An entropy bound for a polygonal well

(a) A particle in the plane has H = −∇² + N² (ħ²/2m = 1), where N = max[|y − 2x|, |−3x − 2y|, |−x − 3y|, |x − 3y|]. Enclose its lowest energy E₀.
(b) As in (a), with N = max[|3y − x|, |−4x|, |−3x − 2y|, |−x − 3y|].
(c) As in (a), with N = max[|3y − x|, |−6x|, |−3x − 2y|, |−x − 3y|].

Bounds are rounded outwards (lower ones down, upper ones up). Percentage gaps come from the rounded numbers as printed.

(a) Cut the polygon N ≤ 1 into triangles from the origin, which come in opposite pairs. Half of the polygon's sides are
  y − 2x = 1 from (−2/5, 1/5) to (−3/7, 1/7): area 1/70, |∇N|² = 5
  −3x − 2y = 1 from (−3/7, 1/7) to (−1/7, −2/7): area 1/14, |∇N|² = 13
  −x − 3y = 1 from (−1/7, −2/7) to (0, −1/3): area 1/42, |∇N|² = 10
  x − 3y = 1 from (0, −1/3) to (2/5, −1/5): area 1/15, |∇N|² = 10
So its area is A = 2(1/70 + 1/14 + 1/42 + 1/15) = 37/105, and |∇N|² has the mean μ = 2(1/14 + 13/14 + 5/21 + 2/3)/(37/105) = 400/37.

The logarithmic Sobolev inequality and Gibbs's principle give βE₀ ≥ 2 + ln(πβ/Z) for every β > 0, where Z = ∫exp(−βN²) = A/β. The best β makes the right side 2. The logarithmic Sobolev bound is E₀ ≥ 2√(π/A) = 2√(105π/37) = 2√3885·√π/37 > 5.97.

A maximum exceeds an average, so N² ≥ (1/2)(−3x − 2y)² + (1/2)(x − 3y)² = 5x² + 3xy + 13y²/2. With that oscillator's matrix M, E₀ ≥ √(tr M + 2√det M) = √(23/2 + 2√(121/4)) = 3√10/2 > 4.74, which is worse.

The state exp(−aN²/2) has the energy μa + 1/a. The best width of the trial state gives E₀ ≤ 2√μ = 2√(400/37) = 40√37/37 < 6.58.

So 5.97 ≤ E₀ ≤ 6.58, a gap of 9.3% of the upper bound. A grid gives about 6.11 (uncertified).

(b) Half of the polygon's sides are
  3y − x = 1 from (0, 1/3) to (−1/4, 1/4): area 1/24, |∇N|² = 10
  −4x = 1 from (−1/4, 1/4) to (−1/4, −1/8): area 3/64, |∇N|² = 16
  −3x − 2y = 1 from (−1/4, −1/8) to (−1/7, −2/7): area 3/112, |∇N|² = 13
  −x − 3y = 1 from (−1/7, −2/7) to (0, −1/3): area 1/42, |∇N|² = 10
So its area is A = 2(1/24 + 3/64 + 3/112 + 1/42) = 187/672, and |∇N|² has the mean μ = 2(5/12 + 3/4 + 39/112 + 5/21)/(187/672) = 2356/187.

The logarithmic Sobolev bound is E₀ ≥ 2√(π/A) = 2√(672π/187) = 8√7854·√π/187 > 6.71.

A maximum exceeds an average, so N² ≥ (1/5)(3y − x)² + (3/5)(−4x)² + (1/5)(−x − 3y)² = 10x² + 18y²/5. With that oscillator's matrix M, E₀ ≥ √(tr M + 2√det M) = √(68/5 + 2√36) = 8√10/5 > 5.05, which is worse.

The best width of the trial state gives E₀ ≤ 2√μ = 2√(2356/187) = 4√110143/187 < 7.10.

So 6.71 ≤ E₀ ≤ 7.10, a gap of 5.5% of the upper bound. A grid gives about 6.79 (uncertified).

(c) Half of the polygon's sides are
  3y − x = 1 from (0, 1/3) to (−1/6, 5/18): area 1/36, |∇N|² = 10
  −6x = 1 from (−1/6, 5/18) to (−1/6, −1/4): area 19/432, |∇N|² = 36
  −3x − 2y = 1 from (−1/6, −1/4) to (−1/7, −2/7): area 1/168, |∇N|² = 13
  −x − 3y = 1 from (−1/7, −2/7) to (0, −1/3): area 1/42, |∇N|² = 10
So its area is A = 2(1/36 + 19/432 + 1/168 + 1/42) = 307/1512, and |∇N|² has the mean μ = 2(5/18 + 19/12 + 13/168 + 5/21)/(307/1512) = 6582/307.

The logarithmic Sobolev bound is E₀ ≥ 2√(π/A) = 2√(1512π/307) = 12√12894·√π/307 > 7.86.

A maximum exceeds an average, so N² ≥ (1/4)(3y − x)² + (3/4)(−6x)² = 109x²/4 − 3xy/2 + 9y²/4. With that oscillator's matrix M, E₀ ≥ √(tr M + 2√det M) = √(59/2 + 2√(243/4)) = √(59/2 + 9√3) > 6.71, which is worse.

The best width of the trial state gives E₀ ≤ 2√μ = 2√(6582/307) = 2√2020674/307 < 9.27.

So 7.86 ≤ E₀ ≤ 9.27, a gap of 15% of the upper bound. A grid gives about 8.41 (uncertified).